Bound states of a waveguide junction with three leads

· A · · · · ·
B C D · · · ·
E F G H · ↑ ·
I J K L M N ·
O P · · · Q →
↓ · · · · · ·

The lettered columns are 4, 4, 4, 5, 3 and 5 wide, and the rows, from the top, 5, 4, 5, 3 and 3 high. Each arrow continues its row or column to infinity. With hard walls, bound the eigenvalues λₙ of −∇² below the continuum.

Bounds are rounded outwards (lower ones down, upper ones up). Gaps and binding energies come from the printed numbers.

The leads are 3, 4 and 5 wide, so the continuum's edge is π²/25 = 0.3947842. Hersch's method gives each shared border its own number p, and adds p∫ψ² over that border to the energy on one side and −p∫ψ² on the other, which changes nothing in total. Each piece then separates into intervals with these Robin coefficients at their ends (∞ at walls), and λ₁ is at least the lowest piece's level. The table gives each interval's two coefficients and its ground state, with rounded constants and coordinates measured within the piece, and adds up the exact levels, each rounded down.

piece | x ends: ground state | y ends: ground state | level ≥
A | (∞, ∞): sin(πx/4) | (−0.72, ∞): sinh(0.719(5−y)) | 0.616 − 0.517 = 0.099
B | (∞, −0.23): sin(0.121x) | (−0.12, ∞): sin(0.297(4−y)) | 0.014 + 0.087 = 0.101
C | (0.23, 0.12): cos(0.276x − 0.69) | (−0.14, 0.72): sin(0.157(4−y) + 0.21) | 0.076 + 0.024 = 0.100
D | (−0.12, ∞): sin(0.297(4−x)) | (−0.23, ∞): sin(0.121(4−y)) | 0.087 + 0.014 = 0.101
E | (∞, −0.16): sin(0.251x) | (0.1, 0.12): cos(0.200y − 0.46) | 0.062 + 0.040 = 0.102
F | (0.16, 0.07): cos(0.228x − 0.61) | (0.13, 0.14): cos(0.220y − 0.53) | 0.051 + 0.048 = 0.099
G | (−0.07, 0.31): sin(0.170(4−x) + 0.50) | (0.19, 0.23): cos(0.266y − 0.62) | 0.028 + 0.070 = 0.098
H | (−0.31, ∞): sinh(0.272(5−x)) | (0.23, ∞): sin(0.415(5−y)) | −0.074 + 0.172 = 0.098
I | (∞, −0.13): sin(0.286x) | (0.24, −0.1): sin(0.141y + 0.53) | 0.081 + 0.019 = 0.100
J | (0.13, 0.17): cos(0.260x − 0.46) | (0.42, −0.13): sin(0.180y + 0.41) | 0.067 + 0.032 = 0.099
K | (−0.17, 0.16): cosh(0.173(4−x) + 1.6) | (∞, −0.19): sin(0.363y) | −0.031 + 0.131 = 0.100
L | (−0.16, 0.99): sin(0.0564(5−x) + 0.057) | (∞, −0.23): sin(0.312y) | 0.003 + 0.097 = 0.100
M | (−0.99, 0.42): cosh(0.992(3−x) + 0.45) | (∞, ∞): sin(πy/3) | −0.985 + 1.096 = 0.111
N | (−0.42, ∞): sinh(0.406(5−x)) | (0.49, 0.54): cos(0.520y − 0.76) | −0.165 + 0.270 = 0.105
O | (∞, −0.08): sin(0.334x) | (0.72, −0.24): sinh(0.0931y + 0.13) | 0.111 − 0.009 = 0.102
P | (0.08, ∞): sin(0.438(4−x)) | (∞, −0.42): sinh(0.302y) | 0.191 − 0.092 = 0.099
Q | (∞, 1): sin(0.531x) | (∞, −0.49): sinh(0.415y) | 0.281 − 0.173 = 0.108

The lead at O, with p = −0.72, has π²/16 − 0.72² ≥ 0.098, the lead at Q, with p = −1, has π²/9 − 1² ≥ 0.096 and the lead at N, with p = −0.54, has π²/25 − 0.54² ≥ 0.103. So λ₁ ≥ 0.096.

Cutting off a lead 1.5 widths down with a Robin wall of coefficient κ leaves a tail that costs at least its threshold minus κ². So λₙ is at least the smaller of that and the cut region's n-th level, which finite elements bound by Lehmann–Goerisch. The same functions, with tails that decay at the rate κ, give upper bounds. Binding is the edge minus the upper bound.

n | widest lead's κ | lower | upper | binding/edge | gap/binding
1 | 0.5366 | 0.106709 | 0.106711 | 73.0% | 0.00069%
2 | 0.4019 | 0.233151 | 0.233157 | 40.9% | 0.0037%
3 | 0.3758 | 0.253465 | 0.253467 | 35.8% | 0.0014%
4 | 0.08814 | 0.387010 | 0.387012 | 1.97% | 0.026%
5 | 0.03411 | 0.3936110 | 0.3936190 | 0.30% | 0.69%

Neumann cuts at the arrows' tails (Robin ones in narrower leads) leave level 6 at or above 0.4210, so exactly five levels lie below the edge. The maps give the trial probabilities in percent (uncertified), with the sign of ψ, or ± where both signs matter.

n = 1, with under 1% in the leads:
 · <1  ·  ·  ·  ·
 2  9  3  ·  ·  ·
10 34 20  3  ·  ·
 3  9  4  1 <1 <1
 1  1  ·  ·  · <1

n = 2, with under 1% in the leads:
  ·  <1   ·   ·   ·   ·
 −2  −1  +1   ·   ·   ·
−11  ±7 +27 +21   ·   ·
 −7  −5  +7  +7  <1  <1
 −2  −2   ·   ·   ·  <1

n = 3, with under 1% in the leads:
  ·  +1   ·   ·   ·   ·
 +6 +24  +6   ·   ·   ·
 ±4 ±12  ±4  −2   ·   ·
−10 −17  −3  −1  <1  <1
 −5  −5   ·   ·   ·  <1

n = 4, with under 1% in the leads:
  ·  <1   ·   ·   ·   ·
 +9  ±4  −5   ·   ·   ·
+17 ±10 ±13 +24   ·   ·
 +1  −3  ±2 +12  <1  <1
 <1  <1   ·   ·   ·  <1

n = 5, with 80% in the leads:
  ·  <1   ·   ·   ·   ·
 <1  <1  <1   ·   ·   ·
 <1  <1  <1  <1   ·   ·
 <1  <1  <1  <1  +1 +15
 <1  <1   ·   ·   ·  +4